Three different atoms in a one-dimensional trap

Atoms A, B and C of masses 3, 2 and 3 move on a continuous line, each in a harmonic trap with ħ = ω = 1. Pairs repel by gδ(x − x′), with g(AB) = 0, g(AC) = 10 and g(BC) = 10. E is the lowest level of even parity of the internal motion, without the centre of mass's ½.

Bounds are rounded outwards (lower ones down, upper ones up). Gaps come from the printed numbers.

In mass-scaled coordinates this is a plane oscillator, where a pair of reduced mass μ makes a δ line of strength γ = g√μ: 10√(3/2) = 12.247 for AC and 10√(6/5) = 10.954 for BC. Each ordering fills a wedge of angle φ, with cos²φ = (6/5) × (3/2)/3² = 1/5 (63.43°) for BAC, cos²φ = (6/5) × (6/5)/2² = 9/25 (53.13°) for ABC and cos²φ = (3/2) × (6/5)/3² = 1/5 (63.43°) for ACB. Free levels are 1, 3, 3, 3, 5, 5, 5, 5, …, and hard cores on all three pairs give 1 + 180°/63.43° in BAC, so 1 ≤ E ≤ 3.838.

In the free state with (0, 0) quanta along and across AB, √π V = 12.247 + 10.954 ≈ 23.201, so first order estimates 1 + 23.201/√π = 14.090, beyond even the hard-core value.

Weinstein weakens each line by letting it act on only n Hermite modes. With G their free resolvent, each negative eigenvalue of 1/γ + G(ε) is a level lifted above ε. Take ε = 2.29 and the mode exp(−x²/2), which leaves 1.79 for the motion across. On one line G = Γ(−0.645)/2Γ(−0.145) = 0.25457. Between lines √π G = Σⱼ C(2j, j) 4⁻ʲ cos²ʲφ/(2j + 1 − ε):
AC and BC: −1/1.29 + (1/10)/0.71 + (3/200)/2.71 + (1/400)/4.71 + (7/16000)/6.71 + …, so the whole series gives G = −0.35443.
On AC and BC, 1/γ + G = [[0.08165 + 0.25457, −0.35443], [−0.35443, 0.09129 + 0.25457]], with eigenvalues −0.013 and 0.696. Of one free level under 2.29, none can stay, so E ≥ 2.29. At 2.34, [[0.385, −0.332], [−0.332, 0.395]] lifts zero of one, too few.

Rayleigh–Ritz with polynomials in each wedge's polar coordinates gives upper bounds. Gaps are relative to the shift from 1, about 1.47.
n | trial functions | lower | upper | gap | time
1 | 7 | 2.29 | 2.58 | 20% | 70 ms
2 | 19 | 2.448 | 2.472 | 1.6% | 80 ms
4 | 61 | 2.4637 | 2.4680 | 0.29% | 90 ms
8 | 127 | 2.4667 | 2.4679 | 0.082% | 0.12 s
16 | 271 | 2.46748 | 2.46783 | 0.024% | 0.22 s
32 | 433 | 2.46771 | 2.46783 | 0.0082% | 0.46 s
So 2.46771 ≤ E ≤ 2.46783. Eight modes give 1.900 without AC (whose trial ⟨V⟩ is 0.038) and 1.910 without BC (whose trial ⟨V⟩ is 0.042).

The same methods enclose the other low levels of this symmetry.
level | free | bounds (lower at n = 8) | all cores hard
second | 3 | [3.692255, 3.692317] | 1 + 180°/63.43° ≈ 3.838 in ACB
third | 3 | [4.004006, 4.004007] | 1 + 180°/53.13° ≈ 4.388 in ABC
fourth | 3 | [4.4408, 4.4442] | 3 + 180°/63.43° ≈ 5.838 in BAC
fifth | 5 | [5.536904, 5.536908] | 3 + 180°/63.43° ≈ 5.838 in ACB
sixth | 5 | [5.66922, 5.66946] | 3 + 180°/53.13° ≈ 6.388 in ABC

Scaling all couplings:
g(AC), g(BC) | lower at n = 16 | upper
1, 1 | 1.82560 | 1.82574
5, 5 | 2.38466 | 2.38501
20, 20 | 2.50667 | 2.50703
100, 100 | 2.53658 | 2.53695